Handy–Bessis bounds for the well 0.5x¹⁰ + 8x⁸ − 0.25x⁴ + 5x²

A particle on the whole line has H = ½p² + V, with V = 0.5x¹⁰ + 8x⁸ − 0.25x⁴ + 5x² and ħ = m = 1. Bound the lowest level, E₀.

Bounds, including derived ones, are rounded outwards (lower ones down, upper ones up). Widths come from the printed numbers.

The lowest state has no node, so μₜ = ∫xᵗψ dx are the moments of a positive measure. For a test function h, (H − E)h = R with
  R = −0.5h″ + (0.5x¹⁰ + 8x⁸ − 0.25x⁴ + 5x² − E)h.
At E = E₀, ∫Rψ dx = 0. Taking h = xᵗ for even t gives
  0.5μₜ₊₁₀ + 8μₜ₊₈ − 0.25μₜ₊₄ + 5μₜ₊₂ − Eμₜ − 0.5t(t − 1)μₜ₋₂ = 0
With μ₀ = 1, in terms of E, μ₂, μ₄, μ₆ and μ₈,
  μ₁₀ = 2E − 10μ₂ + 0.5μ₄ − 16μ₈
  μ₁₂ = 2 − 32E + 160μ₂ + 2Eμ₂ − 18μ₄ + 0.5μ₆ + 256μ₈
  μ₁₄ = −32 + 512E − 2548μ₂ − 32Eμ₂ + 288μ₄ + 2Eμ₄ − 18μ₆ − 4095.5μ₈
  μ₁₆ = 512 − 8191E + 40763μ₂ + 512Eμ₂ − 4577.75μ₄ − 32Eμ₄ + 288μ₆ + 2Eμ₆ + 65510μ₈
  μ₁₈ = −8191 + 131020E − 652028μ₂ − 8191Eμ₂ + 73230μ₄ + 512Eμ₄ − 4551.75μ₆ − 32Eμ₆ − 1047872μ₈ + 2Eμ₈

Their Hankel matrix must be positive. For instance,
  μ₆μ₁₀ − μ₈² = 2Eμ₆ − 10μ₂μ₆ + 0.5μ₄μ₆ − 16μ₆μ₈ − μ₈² ≥ 0
  μ₈μ₁₂ − μ₁₀² = −4E² + 40Eμ₂ − 2Eμ₄ + 2μ₈ + 32Eμ₈ − 100μ₂² + 10μ₂μ₄ − 160μ₂μ₈ + 2Eμ₂μ₈ − 0.25μ₄² − 2μ₄μ₈ + 0.5μ₆μ₈ ≥ 0
Where that fails, some h has R > 0, which the integral above forbids at E₀. At E = 1.3,
  h = x⁴ − 2x² + 1.5
  h″ = 12x² − 4
  R = 0.5x¹⁴ + 7x¹² − 15.25x¹⁰ + 11.75x⁸ + 5.5x⁶ − 11.675x⁴ + 4.1x² + 0.05
R is positive, with minimum 0.050 at x = 0. As h > 0 too, the local energy E + R/h exceeds E, and E₀ > 1.3 (Barta).
At E = 1.9,
  h = x⁶ − 4x⁴ + 6.3x² − 3.52
  h″ = 30x⁴ − 48x² + 12.6
  R = 0.5x¹⁶ + 6x¹⁴ − 28.85x¹² + 48.39x¹⁰ − 22.16x⁸ − 23.475x⁶ + 24.98x⁴ − 5.57x² + 0.388
R is positive, with minimum 0.027 at x ≈ ±0.380. Here h changes sign at x ≈ ±1.09. Kept only where h < 0, so that hR < 0, the test function is a trial state of energy below E, so E₀ < 1.9.
The table has the best bounds found as more moments are used, each with an exactly checked h. Diagonalization guides the search for E. The interval's width is relative to the first excitation energy, E₁ − E₀ ≈ 4.05.

moments up to | largest parity block | E₀ | width | seconds
x¹⁰ | 3 | ≥ −0.1 | — | 0.03
x¹² | 4 | ≥ −0.1 | — | 0.03
x¹⁴ | 4 | ≥ 1.40 | — | 0.03
x¹⁶ | 5 | [1.40, 1.88] | 0.12 | 0.04
x²⁰ | 6 | [1.70, 1.775] | 0.019 | 0.04
x²⁴ | 7 | [1.7553, 1.7626] | 0.0018 | 0.06
x²⁸ | 8 | [1.75787, 1.75850] | 1.6×10⁻⁴ | 0.07
x³² | 9 | [1.75808, 1.75820] | 3.0×10⁻⁵ | 0.08
x⁴⁰ | 11 | [1.7581380, 1.75814156] | 8.8×10⁻⁷ | 0.1

Any positive factor may multiply both the measure and the test function, which changes the recursion. With moments up to x²⁰, and factors scaled to the diagonalized state's size:

factor | E₀ | width
exp(−x²) | [1.744, 1.769] | 0.0062
exp(−2x²) | [1.7537, 1.783] | 0.0072
exp(−5x²) | [1.735, 1.782] | 0.012
exp(−x⁴) | [1.70, 1.776] | 0.019
exp(−3x⁴) | ≤ 1.798 | —
exp(−8x⁴) | ≤ 2.10 | —

With the factor exp(−x²),
  R = −0.5h″ + 2xh′ + (0.5x¹⁰ + 8x⁸ − 0.25x⁴ + 3x² + 1 − E)h
  0.5μₜ₊₁₀ + 8μₜ₊₈ − 0.25μₜ₊₄ + 3μₜ₊₂ + [(2t + 1) − E]μₜ − 0.5t(t − 1)μₜ₋₂ = 0
At E = 1.66,
  h = x⁶ + 3x⁴ − 30x² + 45.2
  h′ = 6x⁵ + 12x³ − 60x
  h″ = 30x⁴ + 36x² − 60
  R = 0.5x¹⁶ + 9.5x¹⁴ + 9x¹² − 217.65x¹⁰ + 363.85x⁸ + 27.84x⁶ − 94.28x⁴ + 17.4x² + 0.168
R is positive, with minimum 0.078 at x ≈ ±0.554. Also h > 0, so E₀ > 1.66.
At E = 1.85,
  h = x² − 1.22
  h′ = 2x
  h″ = 2
  R = 0.5x¹² + 7.39x¹⁰ − 9.76x⁸ − 0.25x⁶ + 3.305x⁴ − 0.51x² + 0.037
R is positive, with minimum 0.017 at x ≈ ±0.284. Here h changes sign at x ≈ ±1.10, so E₀ < 1.85.

moments up to | E₀ with this factor | width | seconds
x¹⁰ | ≥ 0.9 | — | 0.02
x¹² | [0.9, 1.82] | 0.23 | 0.03
x¹⁴ | [1.64, 1.82] | 0.044 | 0.03
x¹⁶ | [1.69, 1.82] | 0.032 | 0.02
x²⁰ | [1.744, 1.769] | 0.0062 | 0.03
x²⁴ | [1.7571, 1.7616] | 0.0011 | 0.04
x²⁸ | [1.7576, 1.75828] | 1.7×10⁻⁴ | 0.06
x³² | [1.758125, 1.75824] | 2.8×10⁻⁵ | 0.06
x⁴⁰ | [1.75814070, 1.7581433] | 6.4×10⁻⁷ | 0.09

Together, these bounds put E₀ in [1.75814070, 1.75814156].

Perturbation theory about the oscillator 8x², whose lowest state is exp(−2x²), multiplies that state by 1 + h₁ + h₂ + …, with
  h₁ = (164385x² − 272340x⁴ − 306880x⁶ − 263040x⁸ − 12288x¹⁰)/983040
Its partial sums, of the terms as rounded, compare with the best bounds on E₀ as follows.

order | energy term | sum | (sum − nearer bound)/(E₁ − E₀)
0 and 1 | ≈ 1.8328 | 1.8328 | 0.018
2 | ≈ −0.5034 | 1.3294 | −0.11
3 | ≈ 8.3994 | 9.7288 | 2.0
4 | ≈ −379.3007 | −369.5719 | −92

Let E* be the lowest level for odd states. With test functions x exp(−x²) h,
  R = −0.5h″ + (2x − x⁻¹)h′ + (0.5x¹⁰ + 8x⁸ − 0.25x⁴ + 3x² + 3 − E)h
  0.5μₜ₊₁₀ + 8μₜ₊₈ − 0.25μₜ₊₄ + 3μₜ₊₂ + [(2t + 3) − E]μₜ − 0.5t(t + 1)μₜ₋₂ = 0
  μ₁₀ = −6 + 2E − 6μ₂ + 0.5μ₄ − 16μ₈
  μ₁₂ = 102 − 32E + 82μ₂ + 2Eμ₂ − 14μ₄ + 0.5μ₆ + 256μ₈
  μ₁₄ = −1632 + 512E − 1292μ₂ − 32Eμ₂ + 202μ₄ + 2Eμ₄ − 14μ₆ − 4095.5μ₈
At E = 5.6,
  h = x⁶ + x⁴ − 12x² + 13.5
  h′ = 6x⁵ + 4x³ − 24x
  h″ = 30x⁴ + 12x² − 24
  R = 0.5x¹⁶ + 8.5x¹⁴ + 2x¹² − 89.5x¹⁰ + 110.75x⁸ + 15.4x⁶ − 54.975x⁴ + 13.7x² + 0.9
R is positive, with minimum 0.15 at x ≈ ±0.718. Also h > 0, so E* > 5.6.
At E = 6,
  h = x⁸ − 5x⁶ + 30x² − 32.3
  h′ = 8x⁷ − 30x⁵ + 60x
  h″ = 56x⁶ − 150x⁴ + 60
  R = 0.5x¹⁸ + 5.5x¹⁶ − 40x¹⁴ + 14.75x¹² + 228.1x¹⁰ − 260.4x⁸ − 88.5x⁶ + 203.075x⁴ − 66.9x² + 6.9
R is positive, with minimum 0.57 at x ≈ ±0.462. Here h changes sign at x ≈ ±1.19, so E* < 6.
Moments up to x⁴⁰ put E* in [5.8040639, 5.804074], and E* − E₀ in [4.0459223, 4.0459333].